A moment bootstrap for the Hubbard model on a chain with four-rings and five sites per cell at n = 1

Spin-½ electrons move on an infinite one-dimensional lattice with sites A, B, C, D and E in each cell. Each cell's bonds, with the far end's cell offset in brackets, are of four types:
  α: A–B, A–C
  β: B–D, B–E, C–D, C–E
  γ: A–A(1)
  δ: B–C(1)
Coordination numbers are 4 for A, B and C, and 2 for D and E.

  H = −Σ_bonds t T_ij + Σ_sites (U/2) q_i²,

with T_ij = Σ_σ (c†_iσ c_jσ + h.c.) and q_i = n_i − 1. Here t = 1 and U = 1. There is n = 1 electron per site, and e is the ground-state energy per site. Which families of operators raise the lower bound on e most?

Bounds on e are rounded outwards (lower ones down, upper ones up). Gaps and percentages come from the rounded bounds.

For any operators O_a, the matrix ⟨O_a† O_b⟩ is positive semidefinite. The expectation values (moments) of a ground state averaged over the symmetries of H, particle–hole included, obey this. So the least energy of all symmetric moments that do, and that have the given density, is a lower bound, which a sum of squares certifies. Sites are named by position, so B1 is site B of cell 1. The equations of motion
  [c↑(A1), H] = −[c↑(A0) + c↑(B1) + c↑(C1) + c↑(A2)] + (n↓(A1) − ½) c↑(A1),
  [c↑(B0), H] = −[c↑(A0) + c↑(D0) + c↑(E0) + c↑(C1)] + (n↓(B0) − ½) c↑(B0),
  [c↑(D0), H] = −[c↑(B0) + c↑(C0)] + (n↓(D0) − ½) c↑(D0)
suggest which O to try.

Positive density matrices on single bonds, kept throughout, give e ≥ −2.9598. At that optimum the amplitudes g = ⟨c†_i↑ c_j↑⟩ around site A have Σg² = 4 × 0.4985² ≈ 0.994, above Pauli's limit ⟨n↑⟩(1 − ⟨n↑⟩) = 0.500 × 0.500 ≈ 0.250. Operators are taken from windows: those of radius 0 to 2, counted in bonds, around the sites B0 C1 hold 2, 8 and 12 sites. Taking as O every c_i and c†_i in the largest window gives −1.3838. That optimum has Σg² = 2 × 0.1494² + 2 × 0.3002² ≈ 0.225. The site is empty, spin up, spin down or doubly occupied with probabilities 0.050, 0.450, 0.450 and 0.050, for which Cauchy–Schwarz allows 0.450(√0.050 + √0.050)² ≈ 0.090, so no state has these moments. Adding b_iσ = (2n_i,−σ − 1)c_iσ gives −1.2409. With windows of radius 0, 1 and 2 this bound is −2.9598, −1.5496 and −1.2409.

Upper bounds come from trial states. Uncorrelated sites, filled at random so as to minimize just the on-site terms, have energy 0. A Hartree–Fock state in a doubled cell (local spins up to 0.29, hardly any net spin) gives e ≤ −1.1256. Matrix-product states of bond dimension 16, 40 and 100 give e ≤ −1.0462, −1.0974 and −1.1219. A gap is the distance from a lower bound to −1.1256, relative to the energy 1.1256 gained over the uncorrelated sites.

Each round now tries every remaining family and keeps the best. One-site operators fill the window of radius 2, and the others that of radius 1, which has 8 bonds. Here a pair i, j is a bond; a triple i, j, k is any three connected sites; l is two bonds from i; S is the spin. Adjoints and all spin components are included. The 4-site ρ is the density matrix of the sites A0 B0 A1 C1 and B0 C0 D0 E0. A ground state also has ⟨[H, O]⟩ = 0, which is tried for number-conserving O of low degree whose equation needs no new moments. Trials above a size limit were skipped. Each entry is the rise of the rounded lower bound, in percent of the distance 0.1153 from −1.2409 to the upper bound, and 0 stands for anything under 0.05.
family | new moments at first | round 1 | round 2 | round 3 | round 4 | round 5 | round 6
{n_i, n_i², S_i, c†_i c_j} | 114 | 0 | 0 | 0 | 0 | 0 | 0
{c_i c_i, c_i c_j} | 39 | 0 | 0 | 0 | 0 | 0 | 0
q_i c_j | 71 | 0.6 | 1.1 | 1.0 | 0.3 | 0.7 | kept
S_i c_j | 82 | 2.5 | 2.7 | 2.6 | kept | kept | kept
c†_i c_j c_j | 67 | 0.5 | 0.3 | 0.4 | 0.3 | 0.3 | not tried
S_i S_j | 24 | 0 | 0 | 0 | 0 | 0 | 0
{c†_i b_j, b†_i b_j} | 135 | 0 | 0 | 0 | 0 | 0 | not tried
S_i b_j | 82 | 1.2 | 2.7 | 2.6 | 0.9 | 0.5 | not tried
c†_i c_j c_k | 552 | 0.2 | 0.4 | 0.6 | 2.2 | kept | kept
c_i c_j c_k | 115 | 0 | 0 | 0 | 0 | 0.1 | 0
S_i c_l | 145 | 16.0 | kept | kept | kept | kept | kept
S_i S_l | 55 | 0 | 0 | 0 | 0 | 0 | 0
4-site ρ | 416 | 12.0 | 0.8 | 1.7 | 0.9 | 0.7 | 0.5
⟨[H, O]⟩ = 0 | 0 | 8.0 | 7.2 | kept | kept | kept | kept
Once S_i c_j is in, the gain from c†_i c_j c_k grows from 0.6% to 2.2%. Once S_i c_l is in, the gain from S_i b_j grows from 1.2% to 2.7%. Most of what 4-site ρ offered in round 1 is also supplied by S_i c_l.

In the ladder each row adds to those above it. The last columns are some uncertified means at one optimum. Sums and limits use their unrounded values.
added | moments | largest matrix | seconds for this solve alone | lower bound | gap | T_ij on α | T_ij on β | S_i·S_j on β | S_i·S_j on γ | S_i·S_j on δ | Σg² | its Cauchy–Schwarz limit
bonds only | 27 | 4 | <0.1 | −2.9598 | 163% | 1.994 | 1.994 | −0.404 | −0.404 | −0.404 | 0.994 | 0.248
c_i | 35 | 12 | <0.1 | −1.3838 | 23% | 0.597 | 0.894 | −0.683 | −0.675 | −0.683 | 0.225 | 0.090
b_i | 58 | 24 | <0.1 | −1.2409 | 10% | 0.565 | 0.890 | −0.325 | −0.313 | −0.303 | 0.219 | 0.243
S_i c_l | 203 | 48 | <0.1 | −1.2224 | 8.6% | 0.565 | 0.884 | −0.292 | −0.287 | −0.314 | 0.221 | 0.244
⟨[H, O]⟩ = 0 | 203 | 48 | 0.1 | −1.2141 | 7.9% | 0.508 | 0.895 | −0.272 | −0.273 | −0.227 | 0.218 | 0.243
S_i c_j | 306 | 64 | 0.3 | −1.2111 | 7.6% | 0.506 | 0.896 | −0.105 | −0.180 | −0.171 | 0.219 | 0.244
c†_i c_j c_k | 993 | 148 | 3 | −1.2086 | 7.4% | 0.506 | 0.897 | −0.098 | −0.180 | −0.158 | 0.219 | 0.244
q_i c_j | 1094 | 164 | 5 | −1.2078 | 7.3% | 0.506 | 0.898 | −0.096 | −0.179 | −0.155 | 0.218 | 0.244
4-site ρ | 1420 | 164 | 9 | −1.2072 | 7.2% | 0.506 | 0.897 | −0.096 | −0.179 | −0.155 | 0.218 | 0.244
A spin with four neighbours has Σ_j S_i·S_j ≥ −1.5. In the row '⟨[H, O]⟩ = 0', site A holds a spin with probability 0.586, which allows −0.879, yet the sum is −0.982. The later rows respect this to 0.01 at that site.

From the bound −1.2072 after round 6, leaving out c_i costs 0.1812; b_i costs 0.0260; ⟨[H, O]⟩ = 0 costs 0.0098; S_i c_l costs 0.0043; c†_i c_j c_k costs 0.0026; S_i c_j costs 0.0019; q_i c_j costs 0.0006; 4-site ρ costs 0.0006.

The gap 0.0816 of the best bound splits among the terms of H by the difference of their uncertified means:
term | coefficient per site | mean in the bound | in the best trial state | part of the gap
q_i² on A | 0.1 | 0.421 | 0.487 | 0.007
q_i² on B and C | 0.2 | 0.427 | 0.489 | 0.012
q_i² on D and E | 0.2 | 0.300 | 0.329 | 0.006
T_ij on α bonds | −0.4 | 0.506 | 0.551 | −0.018
T_ij on β bonds | −0.8 | 0.897 | 0.868 | 0.023
T_ij on γ bonds | −0.2 | 1.221 | 1.077 | 0.029
T_ij on δ bonds | −0.2 | 1.152 | 1.039 | 0.023

Result: −1.2072 ≤ e ≤ −1.1256, a gap of 7.2%.